Is Seidl's plan optimal for four electrons with a softened Coulomb repulsion?

On a continuous line, the unit cells from x = 0 to 9 have constant densities ρ = A 0.45, B 0.65, C 0.9, D 0.6, E 0.45, F 0.35, G 0.25, H 0.2, J 0.15. Pairs at distance d repel with w = 1/√(d² + 4). V is the least mean repulsion of any plan, a joint distribution of the 4 positions with density ρ.

Bounds on V are rounded outwards (lower ones down, upper ones up), and percentages come from the printed numbers. Numbers after “at least” are rounded down, and those after “within” up, as is the constant κ.

With ∫xρ = 13.9 and ∫x²ρ ≈ 67.233, the mean d² of a pair is at most (2/3)(67.233 − 193.21/4) ≈ 12.62, which would need a fixed centre of mass. As w is falling and convex in d², V ≥ 1.471.

The running totals of ρ are 0.45, 1.1, 2, 2.6, 3.05, 3.4, 3.65, 3.85, 4. Seidl's plan puts particles where they reach t, t + 1, t + 2 and t + 3, for t uniform in (0, 1), moving linearly through
t | positions | repulsion, at the unrounded positions
0 | 0, 1.85, 3, 4.89 | 1.905
0.05 | 0.11, 1.92, 3.08, 5 | 1.905
0.1 | 0.22, 2, 3.17, 5.14 | 1.899
0.4 | 0.89, 2.33, 3.67, 6 | 1.861
0.45 | 1, 2.39, 3.75, 6.2 | 1.846
0.6 | 1.23, 2.56, 4, 6.8 | 1.788
0.65 | 1.31, 2.61, 4.11, 7 | 1.767
0.85 | 1.62, 2.83, 4.56, 8 | 1.668
1 | 1.85, 3, 4.89, 9 | 1.583
Integrating over t gives V ≤ 1.794812. The plan would be optimal if w were convex in d, but w is concave below d ≈ 1.41. The tangent at d = 2.55 stays under w down to 0, and using it on that stretch makes w convex and gives V ≥ 1.765269. The two differ because neighbours come within 1.16.

A plan on cell centres becomes a continuous one, with the same distances, when all particles slide together across their cells. This one gives V ≤ 1.808:
probability | cells | d | repulsion, rounded
0.3 | ACDF | 2, 3, 5, 1, 3, 2 | 0.354 + 0.277 + 0.186 + 0.447 + 0.277 + 0.354 = 1.895
0.15 | ACDG | 2, 3, 6, 1, 4, 3 | 0.354 + 0.277 + 0.158 + 0.447 + 0.224 + 0.277 = 1.737
0.05 | BBDF | 0, 2, 4, 2, 4, 2 | 0.500 + 0.354 + 0.224 + 0.354 + 0.224 + 0.354 = 2.010
0.05 | BBEE | 0, 3, 3, 3, 3, 0 | 0.500 + 0.277 + 0.277 + 0.277 + 0.277 + 0.500 = 2.108
0.1 | BCDG | 1, 2, 5, 1, 4, 3 | 0.447 + 0.354 + 0.186 + 0.447 + 0.224 + 0.277 = 1.935
0.2 | BCEH | 1, 3, 6, 2, 5, 3 | 0.447 + 0.277 + 0.158 + 0.354 + 0.186 + 0.277 = 1.699
0.15 | BCEJ | 1, 3, 7, 2, 6, 4 | 0.447 + 0.277 + 0.137 + 0.354 + 0.158 + 0.224 = 1.597

For a lower bound, take any plan and round each coordinate up or down at random, independently and without bias, to a mesh of spacing h. That adds a variance of h²/6 on average, so if w″ ≤ κ the repulsion rises by at most κh²/6 for each pair, or κh² in all. Here w″ peaks at d² = 6, and κ = 0.0253 suffices. Whatever the plan, each cell's weight goes equally to its ends, giving node occupations m. So for any potential u on the nodes, the rounded plan costs at least the mesh bound, Σmu + min(repulsion − Σu), minimized over all their configurations. For h = 1, with an optimal u rounded:
x = 0, 1, 2, 3, 4, 5, 6, 7, 8, 9: m = 0.225, 0.55, 0.775, 0.75, 0.525, 0.4, 0.3, 0.225, 0.175, 0.075; u = 0.298, 0.487, 0.654, 0.703, 0.644, 0.549, 0.364, 0.212, 0.099, 0
Rounded down, Σmu is 2.1009 and the minimum is −0.3095, with particles at 1, 3, 3 and 6.

Finer meshes, with upper bounds from sliding plans across cells of side h (the best of which stands for V in gap/V), give
h | nodes | mesh bound | κh², rounded up | V ≥ | V ≤ | gap/V | time
1 | 10 | 1.791 | 0.026 | 1.765 | 1.808 | 2.4% | 0.02 s
1/2 | 19 | 1.7929 | 0.0064 | 1.7865 | 1.7987 | 0.68% | 0.03 s
1/4 | 37 | 1.7934 | 0.0016 | 1.7918 | 1.7953 | 0.20% | 0.1 s
1/8 | 73 | 1.79382 | 0.00040 | 1.79342 | 1.79424 | 0.046% | 1 s
1/16 | 145 | 1.793874 | 0.000099 | 1.793775 | 1.793994 | 0.012% | 12 s

In the finest mesh plan, particles can coincide, and the centre of mass has variance 0.36, against 0.40 in Seidl's. A particle's mean distance to its nearest neighbour, by its cell, is (uncertified)
cell | A | B | C | D | E | F | G | H | J
Seidl's plan | 1.63 | 1.25 | 1.27 | 1.28 | 1.69 | 2.13 | 2.62 | 3.17 | 3.78
mesh plan | 1.79 | 1.01 | 1.20 | 1.19 | 1.81 | 2.14 | 2.62 | 3.17 | 3.78

The best of these bounds are 1.793775 ≤ V ≤ 1.793994, so Seidl's plan is too high by at least 0.045%. Changing the range in w = 1/√(d² + s), and taking the better of the mesh h = 1/8 and the bounds from Seidl's plan:
s | V ≥ | V ≤ | Seidl's plan | which is
0.25 | 2.4935 | 2.4936 | 2.4936 | optimal, as the tangent at d = 0.64 leaves w unchanged at all its distances
1 | 2.26386 | 2.26426 | 2.26426 | within 0.018%, but not proved optimal
9 | 1.44307 | 1.44343 | 1.44842 | too high by at least 0.34%
36 | 0.88122 | 0.88131 | 0.88575 | too high by at least 0.50%